The magnetization curve of a spin-½ Heisenberg strip with five sites, one triangle and one pendant spin per cell

Each cell n ∈ ℤ has spins aₙ, bₙ, cₙ, dₙ and fₙ of length ½ (ħ = 1), and

H = H₀ − h Sᶻ_total, with H₀ = Σₙ [0.5 (aₙ·bₙ + bₙ·cₙ) + aₙ·cₙ + cₙ·dₙ + dₙ·aₙ₊₁ + dₙ·fₙ].

Bound M, the ground state's Sᶻ per cell, for h ≥ 0.

Bounds on energies, M and h are rounded outwards (lower ones down, upper ones up). Widths come from the printed bounds.

Let e(h) be the ground-state energy per cell. At h = 1.8, the translates of

K = 0.5 a₂·b₂ + 0.5 b₂·c₂ + a₂·c₂ + 0.5 c₁·d₁ + 0.5 c₂·d₂ + d₁·a₂ + d₁·f₁ − 1.8 aᶻ₂ − 1.8 bᶻ₂ − 0.25 cᶻ₁ − 1.55 cᶻ₂ − 1.5 dᶻ₁ − 0.3 dᶻ₂ − 1.8 fᶻ₁

add up to H. The lowest sectors of K begin at −3.369 for total Sᶻ = ½ (35 states), −3.710 for 3/2 (21), −3.670 for 5/2 (7) and −3.25 for 7/2 (1). So e(1.8) ≥ −3.710.

Below, L ≤ e comes in the same way from clusters of up to eleven spins, with optimized weights. These are separate certificates, which are not printed, and L(1.8) = −3.6751 improves on the bound from K. A matrix-product state with ⟨H₀⟩ ≤ ε and magnetization m (both rounded safely) gives e ≤ U = ε − hm, rounded up. Reversing all spins shows that M ≥ 0 for h > 0. A ground state at h is a trial state at h′, so (h′ − h)M ≤ U(h) − L(h′), and the best h′ on each side gives the last column. A cluster certificate proves M = 2.5 for h > 2.401.

h | ε | m | U | L | proved M
0 | −1.7472 | 0.0003 | −1.7472 | −1.766 | within ±0.58
0.2 | −1.7457 | 0.5 | −1.8457 | −1.862 | 0.39 to 0.66
0.4 | −1.7457 | 0.5 | −1.9457 | −1.977 | 0.44 to 0.93
0.6 | −1.5443 | 0.9141 | −2.0927 | −2.13 | 0.57 to 1.18
0.8 | −1.4329 | 1.0754 | −2.2932 | −2.333 | 0.81 to 1.28
1 | −1.3228 | 1.1979 | −2.5207 | −2.564 | 0.97 to 1.40
1.2 | −1.1624 | 1.3428 | −2.7737 | −2.805 | 1.10 to 1.51
1.4 | −0.9657 | 1.5 | −3.0657 | −3.079 | 1.30 to 1.53
1.6 | −0.9657 | 1.5 | −3.3657 | −3.375 | 1.43 to 1.55
1.8 | −0.9657 | 1.5 | −3.6657 | −3.6751 | 1.46 to 1.63
2 | −0.6637 | 1.6533 | −3.9703 | −3.991 | 1.48 to 1.86
2.2 | −0.1014 | 1.9213 | −4.3282 | −4.342 | 1.68 to 2.11
2.4 | 1.19179 | 2.47574 | −4.74998 | −4.75015 | 2.03 to 2.5
2.6 | 1.25 | 2.5 | −5.25 | −5.25 | 2.5

The trial states stay at m ≈ 1/2 (1/5 of saturation) from h = 0.2 to 0.4, but with U − L up to 0.0313 there, M is held only loosely. The trial state at h = 0.2 has, averaged over n, ⟨aᶻₙ⟩ = −0.013, ⟨bᶻₙ⟩ = 0.494, ⟨cᶻₙ⟩ = −0.013, ⟨dᶻₙ⟩ = 0.007, ⟨fᶻₙ⟩ = 0.024, ⟨aₙ·bₙ⟩ = −0.025, ⟨bₙ·cₙ⟩ = −0.025, ⟨aₙ·cₙ⟩ = −0.600, ⟨cₙ·dₙ⟩ = −0.266, ⟨dₙ·aₙ₊₁⟩ = −0.266 and ⟨dₙ·fₙ⟩ = −0.591.

The trial energy −0.9657 − 1.5h exceeds L(1.2) by at most 0.0393 and L(2) by at most 0.0253, so 1.5 − 0.0393/(h − 1.2) ≤ M ≤ 1.5 + 0.0253/(2 − h) in between. For 1.5 ≤ h ≤ 1.7, this keeps M within 1.36 to 1.59, where 3/2 is 3/5 of saturation. The trial state at h = 1.4 has, averaged over n, ⟨aᶻₙ⟩ = 0.311, ⟨bᶻₙ⟩ = 0.496, ⟨cᶻₙ⟩ = 0.311, ⟨dᶻₙ⟩ = −0.066, ⟨fᶻₙ⟩ = 0.448, ⟨aₙ·bₙ⟩ = 0.141, ⟨bₙ·cₙ⟩ = 0.141, ⟨aₙ·cₙ⟩ = −0.020, ⟨cₙ·dₙ⟩ = −0.428, ⟨dₙ·aₙ₊₁⟩ = −0.428 and ⟨dₙ·fₙ⟩ = −0.230.

At h = 1.6, the rows 1.4 and 1.8 give (−3.079 + 3.3657)/0.2 ≤ M ≤ (−3.3657 + 3.6751)/0.2. That interval depends on the cluster (a run of sites in the order a₁, b₁, c₁, d₁, f₁, a₂, …) as follows. The row c₁…d₂ beats the −3.710 of K on the same cluster, because K has simple weights in place of the optimal ones.

best of up to three clusters of each length, by the sum of both L | L(1.4) | L(1.8) | M(1.6) | width, as a part of saturation | time
a₁…a₂ | −3.14 | −3.748 | 1.12 to 1.92 | 32% | 0.06 s
c₁…d₂ | −3.131 | −3.693 | 1.17 to 1.64 | 19% | 0.1 s
a₁…c₂ | −3.098 | −3.698 | 1.33 to 1.67 | 14% | 0.1 s
a₁…d₂ | −3.095 | −3.689 | 1.35 to 1.62 | 11% | 0.3 s
a₁…f₂ | −3.092 | −3.689 | 1.36 to 1.62 | 10% | 0.5 s
first table (up to 11 spins) | −3.079 | −3.6751 | 1.43 to 1.55 | 4.8% | 1 s

The rounded table can't prove an exactly flat plateau, but it limits how wide one can be. A state of magnetization M has ⟨H₀⟩ ≥ L + hM for every row of the first table. To be a ground state it must lie at or below every trial energy, which is possible only between the fields listed here for chosen values of M.

M | ⟨H₀⟩ ≥ | lowest h | highest h
1/2 | −1.762 | 0 | (−1.5443 + 1.762)/(0.9141 − 0.5) ≤ 0.53
3/2 | −0.975 | (−0.975 + 1.1624)/(1.5 − 1.3428) ≥ 1.19 | (−0.6637 + 0.975)/(1.6533 − 1.5) ≤ 2.04